An expectation value from energy bounds for a hindered plane rotor

(a) A plane rotor has H = −d²/dθ² + V with V = 9 cos θ + (1/4) cos 2θ, on 2π-periodic functions and in units of its rotational constant. E₀ is its lowest energy. Enclose ⟨cos²θ⟩₀, the average in the eigenstate of energy E₀.
(b) As in (a), with V = 9 cos θ + (1/2) cos 2θ.
(c) As in (a), with V = 9 cos θ + 2 cos 2θ.

Bounds are rounded outwards (lower ones down, upper ones up). Gaps and percentages come from the rounded numbers as printed.

(a) The ground state has no node, so work among states even in θ. With c = cos θ ∈ [−1, 1], V = c²/2 + 9c − 1/4.

If H + λO ≥ e, then E₀ + λ⟨O⟩₀ ≥ e. With an upper bound on E₀, each sign of λ bounds ⟨O⟩₀ from one side. Here O = c². Take ψ = 1 − 4c + 3c², so that ψ′ = (4 − 6c) sin θ. Averaging over the normalized measure, ⟨cⁿ⁺²⟩/⟨cⁿ⟩ = (n + 1)/(n + 2) and odd moments vanish, so ⟨c²⟩ = 1/2, ⟨c⁴⟩ = 3/8 and ⟨c⁶⟩ = 5/16. Then
  norm = ⟨9c⁴ − 24c³ + 22c² − 8c + 1⟩ = 27/8 + 11 + 1 = 123/8
  kinetic = ⟨−36c⁴ + 48c³ + 20c² − 48c + 16⟩ = −27/2 + 10 + 16 = 25/2
  potential = ⟨9c⁶/2 + 69c⁵ − 829c⁴/4 + 200c³ − 77c² + 11c − 1/4⟩ = 45/32 − 2487/32 − 77/2 − 1/4 = −1841/16
and E₀ ≤ (25/2 − 1841/16)/(123/8) = −547/82 < −6.670.

For real W(θ), integrating ‖ψ′ + Wψ‖² by parts gives H = A†A + U, with A = d/dθ + W and U = V + W′ − W². As A†A ≥ 0, H ≥ inf U, and a number lies under U if the difference can be written with no negative term.

With λ = 3, V becomes 7c²/2 + 9c − 1/4. For W = −sin θ,
  W′ = −c and W² = 1 − c²
  U = 9c²/2 + 8c − 5/4
  U + 173/36 = 9c²/2 + 8c + 32/9 = (9/2)(c + 8/9)² ≥ 0
so H + 3O ≥ −173/36 > −4.806. Hence ⟨O⟩₀ ≥ (−173/36 + 547/82)/3 = 2753/4428 > 0.621.

With λ = −7, V becomes −13c²/2 + 9c − 1/4. For W = −(31/10) sin θ,
  W′ = −31c/10 and W² = 961/100 − 961c²/100
  U = 311c²/100 + 59c/10 − 493/50
  U + 633/50 = 311c²/100 + 59c/10 + 14/5 = (311/100)(c + 295/311)² + 11/6220 ≥ 0
so H − 7O ≥ −633/50 = −12.66. Hence ⟨O⟩₀ ≤ (−633/50 + 547/82)/(−7) = 877/1025 < 0.856.

So 0.621 ≤ ⟨cos²θ⟩₀ ≤ 0.856, a gap of 102% of the observable's standard deviation (0.230). Numerically (uncertified) ⟨cos²θ⟩₀ ≈ 0.7968. On the same scale the lower bound misses it by 76%, and the upper by 26%.

(b) With c = cos θ ∈ [−1, 1], V = c² + 9c − 1/2.

Take ψ = 1 − 4c + 3c², so that ψ′ = (4 − 6c) sin θ. Averaging over the normalized measure, ⟨cⁿ⁺²⟩/⟨cⁿ⟩ = (n + 1)/(n + 2) and odd moments vanish, so ⟨c²⟩ = 1/2, ⟨c⁴⟩ = 3/8 and ⟨c⁶⟩ = 5/16. Then
  norm = ⟨9c⁴ − 24c³ + 22c² − 8c + 1⟩ = 27/8 + 11 + 1 = 123/8
  kinetic = ⟨−36c⁴ + 48c³ + 20c² − 48c + 16⟩ = −27/2 + 10 + 16 = 25/2
  potential = ⟨9c⁶ + 57c⁵ − 397c⁴/2 + 202c³ − 82c² + 13c − 1/2⟩ = 45/16 − 1191/16 − 41 − 1/2 = −905/8
and E₀ ≤ (25/2 − 905/8)/(123/8) = −805/123 < −6.54. That decimal is used below.

With λ = 3, V becomes 4c² + 9c − 1/2. For W = (−47c/50 − 41/20) sin θ,
  W′ = −47c²/25 − 41c/20 + 47/50 and W² = −2209c⁴/2500 − 1927c³/500 − 33189c²/10000 + 1927c/500 + 1681/400
  U = 2209c⁴/2500 + 1927c³/500 + 54389c²/10000 + 387c/125 − 301/80
  U + 439/100 = (c + 1)[(c + 1/2)²(2209c/2500 + 581757/317500) + (40401/158750)(c + 164/201)²] ≥ 0
so H + 3O ≥ −439/100 = −4.39. Hence ⟨O⟩₀ ≥ (−439/100 + 6.54)/3 = 43/60 > 0.716.

With λ = −6, V becomes −5c² + 9c − 1/2. For W = −(29/10) sin θ,
  W′ = −29c/10 and W² = 841/100 − 841c²/100
  U = 341c²/100 + 61c/10 − 891/100
  U + 291/25 = 341c²/100 + 61c/10 + 273/100 = (341/100)(c + 305/341)² + 17/8525 ≥ 0
so H − 6O ≥ −291/25 = −11.64. Hence ⟨O⟩₀ ≤ (−291/25 + 6.54)/(−6) = 17/20 = 0.85.

So 0.716 ≤ ⟨cos²θ⟩₀ ≤ 0.850, a gap of 57% of the observable's standard deviation (0.235). Numerically (uncertified) ⟨cos²θ⟩₀ ≈ 0.7898. On the same scale the lower bound misses it by 31%, and the upper by 26%.

(c) With c = cos θ ∈ [−1, 1], V = 4c² + 9c − 2.

Take ψ = 1 − 5c/2 + 3c²/2, so that ψ′ = (5/2 − 3c) sin θ. Averaging over the normalized measure, ⟨cⁿ⁺²⟩/⟨cⁿ⟩ = (n + 1)/(n + 2) and odd moments vanish, so ⟨c²⟩ = 1/2, ⟨c⁴⟩ = 3/8 and ⟨c⁶⟩ = 5/16. Then
  norm = ⟨9c⁴/4 − 15c³/2 + 37c²/4 − 5c + 1⟩ = 27/32 + 37/8 + 1 = 207/32
  kinetic = ⟨−9c⁴ + 15c³ + 11c²/4 − 15c + 25/4⟩ = −27/8 + 11/8 + 25/4 = 17/4
  potential = ⟨9c⁶ − 39c⁵/4 − 35c⁴ + 313c³/4 − 119c²/2 + 19c − 2⟩ = 45/16 − 105/8 − 119/4 − 2 = −673/16
and E₀ ≤ (17/4 − 673/16)/(207/32) = −1210/207 < −5.8454. That decimal is used below.

With λ = 3/2, V becomes 11c²/2 + 9c − 2. For W = (−6c/5 − 47/25) sin θ,
  W′ = −12c²/5 − 47c/25 + 6/5 and W² = −36c⁴/25 − 564c³/125 − 1309c²/625 + 564c/125 + 2209/625
  U = 36c⁴/25 + 564c³/125 + 6493c²/1250 + 326c/125 − 2709/625
  U + 193/40 = (36/25)(c² + 47c/30 + 11/20)² + (19/250)(c + 79/95)² + 1161/475000 ≥ 0
so H + (3/2)O ≥ −193/40 = −4.825. Hence ⟨O⟩₀ ≥ (−193/40 + 5.8454)/(3/2) = 2551/3750 > 0.680.

With λ = −3/2, V becomes 5c²/2 + 9c − 2. For W = −(3/2) sin θ,
  W′ = −3c/2 and W² = 9/4 − 9c²/4
  U = 19c²/4 + 15c/2 − 17/4
  U + 137/19 = 19c²/4 + 15c/2 + 225/76 = (19/4)(c + 15/19)² ≥ 0
so H − (3/2)O ≥ −137/19 > −7.211. Hence ⟨O⟩₀ ≤ (−137/19 + 5.8454)/(−3/2) = 43229/47500 < 0.911.

So 0.680 ≤ ⟨cos²θ⟩₀ ≤ 0.911, a gap of 85% of the observable's standard deviation (0.273). Numerically (uncertified) ⟨cos²θ⟩₀ ≈ 0.7332. On the same scale the lower bound misses it by 19%, and the upper by 65%.